Two coupled potential curves

(a) A particle on the line with two internal states has H = −d²/dx² + [[V₁, C], [C, V₂]] (ħ²/2m = 1), with V₁ = 4x², V₂ = 9x² − x + 1 and C = x/2. Enclose its lowest energy E₀.
(b) As in (a), with C = 2x.
(c) As in (a), with C = 3x.

Bounds are rounded outwards (lower ones down, upper ones up). Gaps and percentages come from the rounded numbers as printed.

(a) Each channel obeys −d²/dx² ≥ W′ − W² with a W of its own. So with Uᵢ = Vᵢ + Wᵢ′ − Wᵢ², H ≥ E if U₁ > E and (U₁ − E)(U₂ − E) ≥ C² everywhere.

Take W₁ = W₂ = 2x, and E = 23/12. Then
  U₁ − E = 1/12
  U₂ − E = 5x² − x + 13/12
  (U₁ − E)(U₂ − E) − C² = x²/6 − x/12 + 13/144 = (1/6)(x − 1/4)² + 23/288
so E₀ ≥ 23/12 > 1.916.

Upper bound. Put exp(−a(x − bᵢ)²/2) in channel i, with overlap exp(−a(b₁ − b₂)²/4). For a = 2, b₁ = 0 and b₂ = 1, the channels' energies are 1 + 1 = 2 and 1 + 9/4 + 9 = 49/4, and their coupling is e^(−1/2)/4. So E₀ ≤ 57/8 − √((41/8)² + 1/(16e)) < 1.998.

So 1.916 ≤ E₀ ≤ 1.998, a gap of 4.1% of the height above the lower adiabatic curve's minimum (1.99). Numerically (uncertified) E₀ ≈ 1.9924. On the same scale the lower bound misses it by 3.8%, and the upper by 0.28%.

(b) Take W₁ = W₂ = 7x/4, and E = 3/2. Then
  U₁ − E = 15x²/16 + 1/4
  U₂ − E = 95x²/16 − x + 5/4
  (U₁ − E)(U₂ − E) − C² = 1425x⁴/256 − 15x³/16 − 43x²/32 − x/4 + 5/16 = (1425/256)(x² − 8x/95 − 1/5)² + (49/92)(x − 23/56)² + 17381x²/55936
so E₀ ≥ 3/2 = 1.5.

For a = 2, b₁ = 0 and b₂ = 1, the channels' energies are 1 + 1 = 2 and 1 + 9/4 + 9 = 49/4, and their coupling is e^(−1/2). So E₀ ≤ 57/8 − √((41/8)² + 1/e) < 1.97.

So 1.50 ≤ E₀ ≤ 1.97, a gap of 25% of the height above the lower adiabatic curve's minimum (1.88). Numerically (uncertified) E₀ ≈ 1.877. On the same scale the lower bound misses it by 20%, and the upper by 4.9%.

(c) Take W₁ = W₂ = 3x/2, and E = 1. Then
  U₁ − E = 7x²/4 + 1/2
  U₂ − E = 27x²/4 − x + 3/2
  (U₁ − E)(U₂ − E) − C² = 189x⁴/16 − 7x³/4 − 3x² − x/2 + 3/4 = (189/16)(x² − 2x/27 − 1/6)² + (361/972)(x − 81/76)² + 1949x²/3888
so E₀ ≥ 1.

For a = 2, b₁ = 0 and b₂ = 1, the channels' energies are 1 + 1 = 2 and 1 + 9/4 + 9 = 49/4, and their coupling is 3e^(−1/2)/2. So E₀ ≤ 57/8 − √((41/8)² + 9/(4e)) < 1.92.

So 1.00 ≤ E₀ ≤ 1.92, a gap of 49% of the height above the lower adiabatic curve's minimum (1.86). Numerically (uncertified) E₀ ≈ 1.721. On the same scale the lower bound misses it by 39%, and the upper by 11%.